Classical Heisenberg spins on the simple cubic lattice, with J₁, J₃, J₄ and J₅

The infinite simple cubic lattice consists of the integer points (x, y, z), with metric R² = x² + y² + z². Each site has a classical unit vector S in three dimensions, and H = Σ J Sᵢ·Sⱼ, counting each pair once, with couplings labelled by symmetry class.

class | R² | example | pairs per site
1 | 1 | (0,0,0) to (1,0,0) | 3
3 | 3 | (0,0,0) to (1,1,1) | 4
4 | 4 | (0,0,0) to (2,0,0) | 3
5 | 5 | (0,0,0) to (2,1,0) | 12

Bound the ground-state energy per site, E₀, for (J₁, J₃, J₄, J₅) = (20, −13, 3, 4), (−8, 1, −3, 2), (12, −4, 3, 3) and (−3, −3, 1, 1).

Decimal bounds are rounded outwards (lower ones down, upper ones up). Gaps come from the printed bounds.

The Luttinger–Tisza method relaxes |S| = 1 on every site to ⟨|S|²⟩ = 1 on average. The energy is then a quadratic form in Fourier modes, so E₀ ≥ min λ(k), where λ is Λ = ½ Σ J e^(ik·r), summed over the separations r. Here k·r = ux + vy + wz.
Λ = J₁(cos u + cos v + cos w) + 4J₃ cos u cos v cos w + J₄(cos 2u + cos 2v + cos 2w) + 2J₅(cos 2u cos v + cos 2u cos w + cos u cos 2v + cos u cos 2w + cos 2v cos w + cos v cos 2w)

Symmetric points of the zone give:
k₁ = (0°, 0°, 0°): 3J₁ + 4J₃ + 3J₄ + 12J₅
k₂ = (180°, 0°, 0°): J₁ − 4J₃ + 3J₄ + 4J₅
k₃ = (180°, 180°, 0°): 4J₃ + 3J₄ − J₁ − 4J₅
k₄ = (180°, 180°, 180°): 3J₄ − 3J₁ − 4J₃ − 12J₅

For (20, −13, 3, 4), in terms of each class's mean C = ⟨Sᵢ·Sⱼ⟩, the energy per site is E = 60C₁ − 52C₃ + 9C₄ + 48C₅ ≥ −169. A squared sum of the spins a, b, c, … of a cluster is never negative, and averaging it over the cluster's symmetry images constrains these means. Brackets give the classes of its pairs. Elaborate squares can do better than simple ones, but are listed only where they match the best bound from λ.
On the triangle a (0,0,0), b (2,0,0), c (1,1,1) [ac, bc in class 3; ab in 4], ⟨|2c − a − b|²⟩ = 6 − 8C₃ + 2C₄, so L₁ = 3 − 4C₃ + C₄ ≥ 0.
On the rectangle a (0,0,0), b (2,0,0), c (0,1,0), d (2,1,0) [ac, bd in 1; ab, cd in 4; ad, bc in 5], ⟨|a − b − c + d|²⟩ = 4 − 4C₁ − 4C₄ + 4C₅, so L₂ = 1 − C₁ − C₄ + C₅ ≥ 0.
On a (0,0,0), b (1,0,0), c (2,0,0), d (0,1,0), e (0,0,1), f (1,1,1) [ab, ad, ae, bc in 1; bd, be, bf, de, df, ef in a further class 2, with R² = 2; af, cf in 3; ac in 4; cd, ce in 5], ⟨|a + b + c + d + e − f|²⟩ = 6 + 8C₁ − 4C₃ + 2C₄ + 4C₅, so L₃ = 3 + 4C₁ − 2C₃ + C₄ + 2C₅ ≥ 0. So E + 79 = 3L₁ + 12L₂ + 18L₃ + 4(1 − C₃) ≥ 0.
In floating point, λ = 65, 97, −79, −47 at the symmetric points. The least found is −79, at k₃.
Collinear spins at azimuth k·r on the site at r, with k = (180°, 180°, 0°), all at polar angle 90° (as whenever none is given), have C = (−1/3, 1, 1, −1/3) and E = −79. So E₀ = −79. Relative to the size of the upper bound, the gaps were 114% (bonds) and 0 (squares). The lower bound used only ⟨|S|²⟩ = 1, so it holds for every mode. The uniform mode has eigenvalue 65, so at magnetization M, E ≥ −79 + 144M², and a field h ≥ 288, which adds −hM, saturates the spins.

For (−8, 1, −3, 2), E = −24C₁ + 4C₃ − 9C₄ + 24C₅ ≥ −61.
On a (−1,−1,0), b (0,0,0), c (1,0,0), d (0,1,0) [bc, bd in 1; ab, cd in 2; ac, ad in 5], ⟨|a − b + c + d|²⟩ = 4 − 4C₁ + 4C₅, so L₄ = 1 − C₁ + C₅ ≥ 0.
On a (0,−1,0), b (−1,0,0), c (0,0,0), d (0,1,0), e (1,0,1) [ac, bc, cd in 1; ab, bd, ce in 2; ae, de in 3; ad in 4; be in 5], ⟨|a + b − 2c + d + e|²⟩ = 8 − 12C₁ + 4C₃ + 2C₄ + 2C₅, so L₅ = 4 − 6C₁ + 2C₃ + C₄ + C₅ ≥ 0.
On a (0,−1,0), b (1,0,0), c (2,0,0), d (1,1,0), e (0,0,1) [bc, bd in 1; ab, ae, be, cd in 2; de in 3; ac, ad, ce in 5], L₆ = ⟨|a − b + c + d + e|²⟩ = 5 − 4C₁ + 2C₃ + 6C₅ ≥ 0. So E + 170/7 = (67/7)L₂ + (37/7)L₄ + (4/7)L₅ + (10/7)L₆ ≥ 0.
Here λ = −5, −13, −5, −13 at the symmetric points. A numerical search suggests the line k = (q, 0, 0). Along it, with t = cos q, λ = 10t² + 4t − 19, which is least at t = −1/5, where it is −97/5. The least found is −97/5, at k = (101.5°, 0°, 0°). A grid of N steps along each reciprocal period misses at most B(2π/N)²/8, where B sums bounds on Λ's second derivatives in those phases. With B = 192, the grids N = 8, 64, 8192 (refined only where needed, in interval arithmetic) have the least λ = −19, −19.3998, −19.4000, and so prove E₀ ≥ −33.9, −19.64, −19.4001, in 0.3 s.
Coplanar spins with k = (101.5°, 0°, 0°) have C = (0.6002107, −0.1993679, 0.3598317, −0.0399576) and E ≤ −19.3999. So −19.4001 ≤ E₀ ≤ −19.3999. The gaps were 214% (bonds), 25% (squares) and 0.0010% (Luttinger–Tisza, all from the grid and rounding).

For (12, −4, 3, 3), E = 36C₁ − 16C₃ + 9C₄ + 36C₅ ≥ −97. Better, E + 47 = 9L₃ + 2(1 + C₃) + 18(1 + C₅) ≥ 0.
Here λ = 65, 49, −31, −47 at the symmetric points. The least found is −47, at k₄.
Collinear spins with k = (180°, 180°, 180°) have C = (−1, −1, 1, −1) and E = −47. So E₀ = −47. The gaps were 106% (bonds) and 0 (squares).

For (−3, −3, 1, 1), E = −9C₁ − 12C₃ + 3C₄ + 12C₅ ≥ −36.
On (0,0,0), (1,0,0), (2,0,0) [ab, bc in 1; ac in 4], L₇ = ⟨|a − b + c|²⟩ = 3 − 4C₁ + 2C₄ ≥ 0.
On a (1,0,−1), b (0,−1,0), c (0,0,0), d (2,0,0), e (0,1,0), f (1,0,1) [bc, ce in 1; ac, ad, cf, df in 2; ab, ae, bf, ef in 3; af, be, cd in 4; bd, de in 5], ⟨|a − b + c − d − e + f|²⟩ = 6 − 4C₁ − 8C₃ + 2C₄ + 4C₅, so L₈ = 3 − 2C₁ − 4C₃ + C₄ + 2C₅ ≥ 0.
On a (0,0,0), b (1,0,0), c (2,1,0), d (2,0,1), e (0,1,1) [ab in 1; ae, bc, bd, cd in 2; be in 3; ac, ad, ce, de in 5], L₉ = ⟨|a − b + c + d + e|²⟩ = 5 − 2C₁ − 2C₃ + 8C₅ ≥ 0. So E + 267/20 = (9/5)L₄ + (3/20)L₇ + (27/10)L₈ + (3/5)L₉ ≥ 0.
Here λ = −6, 16, −10, 12 at the symmetric points. A numerical search suggests the line k = (q, q, q). Along it, with t = cos q, λ = 12t³ + 6t² − 21t − 3, which is least at t = 0.6151. The least found is −10.8543, at k = (52°, 52°, 52°). With B = 117, the grids N = 8, 64, 8192 have the least λ = −10.6066, −10.8438, −10.8543, and so prove E₀ ≥ −19.7, −10.99, −10.8544, in 0.3 s.
Coplanar spins with k = (52°, 52°, 52°) have C = (0.61566, 0.23336, −0.24192, −0.14894) and E ≤ −10.8543. So −10.8544 ≤ E₀ ≤ −10.8543. The gaps were 232% (bonds), 23% (squares) and 0.00092% (Luttinger–Tisza, all from the grid and rounding).